Lehmann's bounds on three ¹Ag levels of two electrons on four charges 2/3 (60° rhombus, R = 2.5 bohr)

Two electrons move in the continuum around fixed point charges: X(1), X(2), X(3) and X(4) go round a rhombus of side R, whose angle at X(1) is 60°, where R = 2.5. In atomic units Ĥ = h₁ + h₂ + 1/r₁₂, with h = −∇²/2 − (2/3)/r_X(1) − (2/3)/r_X(2) − (2/3)/r_X(3) − (2/3)/r_X(4). Energies omit the Coulomb energy among the centres, 5·(4/9)/2.5 + (4/9)/4.33 ≈ 0.992. The point group is D2h, with X(1) at (2.17, 0, 0), X(2) at (0, 1.25, 0), X(3) at (−2.17, 0, 0) and X(4) at (0, −1.25, 0). In the sector ¹Ag (totally symmetric), the levels are E₀ ≤ E₁ ≤ …, with each multiplet counted once. Enclose the lowest few together.

Energy bounds are rounded outwards (lower ones and ρ down, upper ones up), and certified gaps are rounded up. Heights above E₀ and their percentages come from the printed bounds.

The states of h below −0.193 are counted by the eigenvalues above 1 of its Birman–Schwinger kernel. Expanding that in 1540 Sturmians, with a bound on the rest, shows that eigenvalue number 29 is at most 0.963, so there are only 28: 7×ag + 5×b₃u + 5×b₂u + 4×b₁u + 2×b₁g + 2×b₂g + 2×b₃g + au. Gaussian orbitals |i⟩ approximate those, and b₁u + 3×ag + b₁g + b₂g + 2×b₃u + b₃g + b₂u more allow for correlation. Bounds on their residuals prove h ≥ Σ eᵢ|i⟩⟨i| − 0.193(1 − P), where P projects on all 38. These are the main ones used below, with their radius about the centre of charge, their mean inverse distance from each kind of centre (which shows where they sit) and their e:

orbital | √⟨r²⟩ | ⟨1/r_X(1)⟩ | ⟨1/r_X(2)⟩ | e
1ag | 1.92 | 0.47 | 0.63 | −1.1146
1b₃u | 2.72 | 0.57 | 0.40 | −0.7972
1b₂u | 2.57 | 0.35 | 0.59 | −0.7268
2ag | 3.5 | 0.44 | 0.39 | −0.5367
3ag | 4.4 | 0.29 | 0.29 | −0.4415
4ag | 4.8 | 0.23 | 0.26 | −0.3531
5ag | 7.5 | 0.19 | 0.19 | −0.2691

Without repulsion a configuration has its bare energy, the sum of its e. A state with an electron outside P is only known to lie above −1.1146 − 0.193 = −1.3076, a ceiling on every bound from these orbitals. Bazley's projection restores part of the repulsion: by Cauchy–Schwarz, 1/r₁₂ is at least the operator that is (Q r₁₂ Q)⁻¹ on a set Q of configurations and 0 elsewhere, so that replacement lowers every level.

Alone in Q, a configuration is lifted by 1/⟨r₁₂⟩, which is less than its true ⟨1/r₁₂⟩, while the others stay at their bare energies. The lowest few are:

sector | configuration | bare | ⟨r₁₂⟩ | bare + 1/⟨r₁₂⟩ | ⟨1/r₁₂⟩
¹Ag | (1ag)² | −1.1146 − 1.1146 = −2.2292 | 2.483 | −1.83 | 0.520
¹Ag | 1ag 2ag | −1.1146 − 0.5367 = −1.6513 | 3.617 | −1.37 | 0.398
¹Ag | (1b₃u)² | −0.7972 − 0.7972 = −1.5944 | 3.445 | −1.30 | 0.417
¹Ag | 1ag 3ag | −1.1146 − 0.4415 = −1.5561 | 4.458 | −1.33 | 0.296
¹Ag | 1ag 4ag | −1.1146 − 0.3531 = −1.4677 | 4.784 | −1.26 | 0.256
¹Ag | (1b₂u)² | −0.7268 − 0.7268 = −1.4536 | 3.284 | −1.15 | 0.422
¹Ag | 1ag 5ag | −1.1146 − 0.2691 = −1.3837 | 7.272 | −1.25 | 0.188

That projection supplies a ρ ≤ Eₙ. Take the lowest n Ritz functions ψ of K correlated Gaussians, with upper bounds λ and residuals r = (Ĥ − λ)ψ. If their matrix of (Ĥ − x)(Ĥ − ρ) has k negative eigenvalues, then at least k levels lie between x and ρ, so Eₙ₋ₖ > x. That is Lehmann's bound. Even with half its kinetic energy, h is certified to stay above −1.38. So with T the electrons' kinetic energy and any s > 0, Ĥ + c ≥ (T + s)/2 for c = 2.76 + s/2. Dividing the product by Ĥ + c gives a weighted bound, in which (ρ + c)μ takes the place of ‖r‖² when x is near λ, for a certified μ ≥ 2⟨r|(T + s)⁻¹|r⟩. For comparison, "one by one" estimates the gap from applying that to single functions from the top down, each taking as its ρ the better of the result for the level above and Bazley's bound on it.

¹Ag has 10·11/2 (ag⊗ag) + 7·8/2 (b₃u⊗b₃u) + 6·7/2 (b₂u⊗b₂u) + 5·6/2 (b₁u⊗b₁u) + 3·4/2 (b₁g⊗b₁g) + 3·4/2 (b₂g⊗b₂g) + 3·4/2 (b₃g⊗b₃g) + 1·2/2 (au⊗au) = 138 configurations. With Q made from the lowest orbitals:

orbitals | size of Q | E₀ ≥ | E₁ ≥ | E₂ ≥ | E₃ ≥
1 | 1 | −1.8265 | −1.6513 | −1.5944 | −1.5561
2 | 2 | −1.8214 | −1.6513 | −1.5561 | −1.4677
3 | 3 | −1.8163 | −1.6513 | −1.5561 | −1.4677
4 | 4 | −1.8144 | −1.6513 | −1.5561 | −1.4677
6 | 9 | −1.8069 | −1.4677 | −1.3837 | −1.3788
9 | 15 | −1.8067 | −1.3837 | −1.3787 | −1.3532
13 | 22 | −1.8048 | −1.3837 | −1.3758 | −1.3532
28 | 78 | −1.8026 | −1.3742 | −1.3323 | ceiling
33 | 106 | −1.7953 | −1.3699 | −1.3301 | ceiling
38 | 138 | −1.7924 | −1.3662 | −1.3297 | ceiling

Take n = 3, ρ = −1.308, s = 0.5 and c = 3.01. In brackets is each Ritz value's gap to its weighted lower bound, with both rounded outwards:

K | λ₀ | λ₁ | λ₂ | seconds
6 | −1.758 (no bound) | −1.324 (no bound) | −1.298 (no bound) | 0.6
12 | −1.777 (0.803) | −1.347 (0.603) | −1.315 (0.515) | 1.3
24 | −1.781 (0.031) | −1.356 (0.428) | −1.3242 (0.2470) | 3.1
48 | −1.7831 (0.0041) | −1.3596 (0.0752) | −1.3266 (0.0706) | 8.3
96 | −1.78354 (0.00050) | −1.3603 (0.0088) | −1.3270 (0.0161) | 27
192 | −1.783585 (0.000063) | −1.3604 (0.0011) | −1.3270 (0.0022) | 110

At K = 192, the certified gaps compare with the estimates from the matrix's diagonal alone:

level | ‖r‖²/(ρ − λ) | unweighted gap | μ(ρ + c)/(ρ − λ) | weighted gap | one by one
E₀ | 0.00870/0.475585 ≈ 0.018 | 0.022 | 1.72×10⁻⁵·1.702/0.475585 ≈ 6.2×10⁻⁵ | 0.000063 | 6.7×10⁻⁵
E₁ | 0.00929/0.0524 ≈ 0.18 | 0.40 | 3.15×10⁻⁵·1.702/0.0524 ≈ 0.0010 | 0.0011 | 0.0017
E₂ | 0.00820/0.0190 ≈ 0.43 | 0.21 | 2.36×10⁻⁵·1.702/0.0190 ≈ 0.0021 | 0.0022 | 0.0021

level | leading configurations (uncertified) | best enclosure | height above E₀
E₀ | (1ag)² 91% | [−1.783648, −1.783585] | —
E₁ | 1ag 2ag 60%, (1b₃u)² 20% | [−1.3615, −1.3604] | [0.422085, 0.423248] (±0.14%)
E₂ | 1ag 3ag 69%, 1ag 5ag 10% | [−1.3292, −1.3270] | [0.454385, 0.456648] (±0.25%)